BH⁵⁺ at a bond length of 2, 2sσ state: a lower bound for an excited state, by cutting at its nodes

An electron moves around two fixed nuclei on the z axis: A, of charge 5, at z = −1, and B, of charge 1, at z = 1. The boron nucleus is A, not B. The electron's distances are a from A and b from B. In atomic units, without the constant Coulomb energy between A and B,
  H = −∇²/2 + V, with V = −5/a − 1/b.
Use the prolate spheroidal coordinates λ = (a + b)/2 and μ = (a − b)/2, and let p = λ² − μ², so that λ ≥ 1, −1 ≤ μ ≤ 1 and V = 4μ/p − 6λ/p. The eigenfunctions with angular momentum 0 about the axis can be taken to be a function of λ times a function of μ. E is the energy of the one with one node in λ and no nodes in μ, named here by its united-atom limit. Numerically, E ≈ −3.50425 (computed). The task is to prove E ≥ −3.51 without a basis set.

On functions of λ and μ, 2p(H + 3.51) acts as the sum of
  L = −(λ² − 1)∂²/∂λ² − 2λ∂/∂λ + 7.02λ² − 12λ and
  M = −(1 − μ²)∂²/∂μ² + 2μ∂/∂μ + 8μ − 7.02μ².
Let F be L's eigenvalue with one node, and G be M's with no nodes. If −3.51 is replaced by a higher energy, F + G falls, because p > 0, and it vanishes at E. So the claim is that F + G ≥ 0. Numerically F ≈ 9.2599 and G ≈ −9.2384, so the two lower bounds can afford to lose 0.0215 between them.

To bound an eigenvalue with n nodes, cut the range at any n points. Vanishing there is n conditions, so by the min–max principle the eigenvalue is at least the lowest of the pieces' own lowest eigenvalues, for functions that vanish at the cuts. Nothing is lost if the cuts are at the true nodes. By Barta's inequality, a piece's lowest eigenvalue is at least the infimum of w = Lφ/φ, or Mφ/φ, for any smooth φ that is positive inside it. Take φ to be exp(−S) times a factor that vanishes at the cuts, with separate coefficients in S on each piece. The terms to try are drawn at random from a short list. They are judged by the total over the pieces, since moving the cuts can share out a gain. Optimized values are only computed. The losses come from the printed numbers, as does the final percentage, which is rounded up.

A hydrogen-like 2s orbital with this energy has its radial node at r ≈ 0.377. At that distance from the axis in the midplane, λ = √(1 + r²), so first cut at λ = 1.1. With only λ in S, some piece has no bound (computed), so include ln(λ) too.
On 1 ≤ λ ≤ 1.1, with φ = (1.1 − λ) exp(−αλ − β ln(λ)),
  w = −β(λ² − 1)/λ² + 2β + (2α − 12)λ + 7.02λ² − 2β(λ² − 1)/(λ(1.1 − λ)) − 2α(λ² − 1)/(1.1 − λ) + 2λ/(1.1 − λ) − (β/λ + α)²(λ² − 1).
The best choice is α ≈ 8.07 and β ≈ −3.19, for which inf w ≈ 24.8.
On λ ≥ 1.1, with φ = (λ − 1.1) exp(−αλ − β ln(λ)),
  w = −β(λ² − 1)/λ² + 2β + (2α − 12)λ + 7.02λ² + 2β(λ² − 1)/(λ(λ − 1.1)) + 2α(λ² − 1)/(λ − 1.1) − 2λ/(λ − 1.1) − (β/λ + α)²(λ² − 1).
The best choice is α ≈ −1.18 and β ≈ 7.06, for which inf w ≈ 1.7.

μ needs no cut.
On −1 ≤ μ ≤ 1, with φ = exp(−αμ),
  w = −α²(1 − μ²) + (8 − 2α)μ − 7.02μ².
The best choice is α ≈ 2.89, for which inf w ≈ −9.277.

Round 1. The bounds lose 7.6 on F and 0.039 on G, so work on F. The lowest piece is λ ≥ 1.1. A piece's level rises as it shrinks, so adjust the cut numerically, towards equal bounds. Rounded, the new cut is at λ = 1.21727, and inf w on the pieces is 9.2520 and 9.2516.

Round 2. The bounds lose 0.0083 on F and 0.039 on G, so work on G. The best S is about 2.89μ, for which w is −9.271, −9.129, −8.352, −7.251 and −5.724 at μ = −0.9, −0.5, 0, 0.4 and 0.8. Try another term in S:
  term | inf w
  ln(2 − μ) | −9.2406
  1/(2 − μ) | −9.2387
  ln(1 + μ²) | −9.2655
  μ² | −9.2448
  μ⁴ | −9.2545
Keep 1/(2 − μ), so that S = αμ + β/(2 − μ).

The bounds are now about 9.2516 and −9.2387, whose sum is safely positive. So it is enough to prove F ≥ 9.245 and G ≥ −9.245. On each piece, try subsets of the terms, and keep the fewest that leave room for rounding. Round their coefficients one at a time, optimizing the rest again. With these rounded coefficients, each piece's inequality is one for a polynomial on an interval, and is proved by Bernstein subdivision:
  1 ≤ λ ≤ 1.21727: φ = (1.21727 − λ) exp(−S) with S = 2.583λ − 0.07 ln(λ) gives w ≥ 9.245
  λ ≥ 1.21727: φ = (λ − 1.21727) exp(−S) with S = 2.61λ − 0.1 ln(λ) gives w ≥ 9.245
  −1 ≤ μ ≤ 1: φ = exp(−S) with S = 2.724μ + 1.5/(2 − μ) gives w ≥ −9.245
Hence F + G ≥ 0, and E ≥ −3.51, which is within 0.17% of the computed E.